Two electrons in BeH₂⁴⁺, with neighbouring nuclei 0.6 bohr apart

Nuclei of charges 4, 1 and 1 are fixed with the last two 0.6 bohr from the first, at a right angle. In atomic units and in the continuum, an electron has h = −∇²/2 − Σ Zₖ/rₖ. Bound the lowest level E of H = h₁ + h₂ + 1/r₁₂.

Final and intermediate bounds are rounded outwards (lower ones down, upper ones up). Gaps come from the printed bounds.

1. The united atom. Sharing the kinetic energy and the repulsion as 2/3, 1/6, 1/6 makes H an average of ions of charge 6. Their bare ground state has ⟨r₁₂⟩ = 35/96, so Bazley's projection gives E ≥ −36 + min(96/35, 27/2) = −1164/35 ≥ −33.26.

2. The two lowest levels e₁ and e₂ of h. With K = (κ² − ∇²)/2, each 1/rₖ is K/κ on e^(−κrₖ) and at most K/(2κ) on its K-orthogonal complement (Coulomb Sturmians). In K's inner product their normalized overlap is S = (1 + κd)e^(−κd) at distance d. So h's nth level is at least −κ²/2 if Σ Zₖ + λₙ ≤ 2κ, where λₙ is the nth largest eigenvalue of SₖₗZₗ.
At κ = 5.06, S is at most 0.1939 (d = 0.6) and 0.0723 (d = 0.6√2), and λ₁ is at most the largest row sum with the weights 1, 0.26, 0.26:
nucleus 1: 4 + 0.52·0.1939 ≤ 4.101
nuclei 2 and 3: 1 + (4·0.1939 + 0.26·0.0723)/0.26 ≤ 4.056
As 6 + 4.101 ≤ 2·5.06, e₁ ≥ −5.06²/2 ≥ −12.81.
At κ = 3.60, S, rounded up by less than 0.001, is 0.365 and 0.192, and by interlacing λ₂ is at most the largest absolute row sum after removing nucleus 1:
nuclei 2 and 3: 1 + 0.192 = 1.192
As 6 + 1.192 ≤ 2·3.60, e₂ ≥ −6.48. Without repulsion, E ≥ −2·12.81 = −25.62.

3. Projecting on the unknown orbital. With Δ = e₂ − e₁, the dipole sum rule limits each coordinate's variance in h's ground state to 1/(2Δ), so ⟨r₁₂⟩ ≤ √(3/Δ) for two electrons in it. Bazley's bound 2e₁ + min(√(Δ/3), Δ) rises with both levels, so their lower bounds may stand in.
E ≥ −2·12.81 + min(√(6.33/3), 6.33) ≥ −24.17.

4. A trial state. Put both electrons in e^(−s) at nucleus 1, with s = 3.8r. Its kinetic energy is (1/2)·3.8², its self-repulsion is (5/8)·3.8, and its potential is 3.8·v(s), with v = 1/s − (1/s + 1)e^(−2s).
Charge 4 at the centre: v = 1.
Charge 2 at distance 0.6: s = 2.28 and v ≥ 0.42354.
So E ≤ 3.8² − 7.6·(4 + 2·0.42354) + (5/8)·3.8 ≤ −20.02.

Result: −24.17 ≤ E ≤ −20.02. Relative to the trial state's total binding, 20.02, the gaps are 66.1% (united atom), 28.0% (no repulsion) and 20.7% (sum rule). A Gaussian basis gives e₁ ≈ −11.34 and e₂ ≈ −4.55 (uncertified), with which step 3 would give −21.18. Every triplet lies above −12.81 − 6.48 = −19.29, so at least 0.73 above E.

Second case. Nuclei of charges 4, 1 and 1 are fixed with the last two 1.1 bohr from the first, at a right angle.

1. The united atom. As in the last case.

2. The two lowest levels e₁ and e₂ of h.
At κ = 5.02, S is at most 0.0261 (d = 1.1) and 0.0036 (d = 1.1√2), and λ₁ is at most the largest row sum with the weights 1, 0.035, 0.035:
nucleus 1: 4 + 0.07·0.0261 ≤ 4.002
nuclei 2 and 3: 1 + (4·0.0261 + 0.035·0.0036)/0.035 ≤ 3.987
As 6 + 4.002 ≤ 2·5.02, e₁ ≥ −5.02²/2 ≥ −12.61.
At κ = 3.52, S, rounded up by less than 0.001, is 0.102 and 0.028, and by interlacing λ₂ is at most the largest absolute row sum after removing nucleus 1:
nuclei 2 and 3: 1 + 0.028 = 1.028
As 6 + 1.028 ≤ 2·3.52, e₂ ≥ −6.20. Without repulsion, E ≥ −2·12.61 = −25.22.

3. Projecting on the unknown orbital.
E ≥ −2·12.61 + min(√(6.41/3), 6.41) ≥ −23.76.

4. A trial state. Put both electrons in e^(−s) at nucleus 1, with s = 3.7r. Its kinetic energy is (1/2)·3.7², its self-repulsion is (5/8)·3.7, and its potential is 3.7·v(s), with v = 1/s − (1/s + 1)e^(−2s).
Charge 4 at the centre: v = 1.
Charge 2 at distance 1.1: s = 4.07 and v ≥ 0.24533.
So E ≤ 3.7² − 7.4·(4 + 2·0.24533) + (5/8)·3.7 ≤ −17.22.

Result: −23.76 ≤ E ≤ −17.22. Relative to the trial state's total binding, 17.22, the gaps are 93.1% (united atom), 46.5% (no repulsion) and 38.0% (sum rule). A Gaussian basis gives e₁ ≈ −9.83 and e₂ ≈ −4.16 (uncertified), with which step 3 would give −18.29.

Third case. Nuclei of charges 4, 1 and 1 are fixed with the last two 2 bohr from the first, at a right angle.

1. The united atom. As in the last case.

2. The two lowest levels e₁ and e₂ of h.
At κ = 5.01, S is at most 0.0005 (d = 2) and 0.0001 (d = 2√2), and λ₁ is at most the largest row sum with the weights 1, 0.01, 0.01:
nucleus 1: 4 + 0.02·0.0005 ≤ 4.001
nuclei 2 and 3: 1 + (4·0.0005 + 0.01·0.0001)/0.01 ≤ 1.201
As 6 + 4.001 ≤ 2·5.01, e₁ ≥ −5.01²/2 ≥ −12.56.
At κ = 3.51, S, rounded up by less than 0.001, is 0.008 and 0.001, and by interlacing λ₂ is at most the largest absolute row sum after removing nucleus 1:
nuclei 2 and 3: 1 + 0.001 = 1.001
As 6 + 1.001 ≤ 2·3.51, e₂ ≥ −6.17. Without repulsion, E ≥ −2·12.56 = −25.12.

3. Projecting on the unknown orbital.
E ≥ −2·12.56 + min(√(6.39/3), 6.39) ≥ −23.67.

4. A trial state. Put both electrons in e^(−s) at nucleus 1, with s = 3.7r. Its kinetic energy is (1/2)·3.7², its self-repulsion is (5/8)·3.7, and its potential is 3.7·v(s), with v = 1/s − (1/s + 1)e^(−2s).
Charge 4 at the centre: v = 1.
Charge 2 at distance 2: s = 7.4 and v ≥ 0.13513.
So E ≤ 3.7² − 7.4·(4 + 2·0.13513) + (5/8)·3.7 ≤ −15.59.

Result: −23.67 ≤ E ≤ −15.59. Relative to the trial state's total binding, 15.59, the gaps are 113% (united atom), 61.1% (no repulsion) and 51.8% (sum rule). A Gaussian basis gives e₁ ≈ −9.00 and e₂ ≈ −3.32 (uncertified), with which step 3 would give −16.62.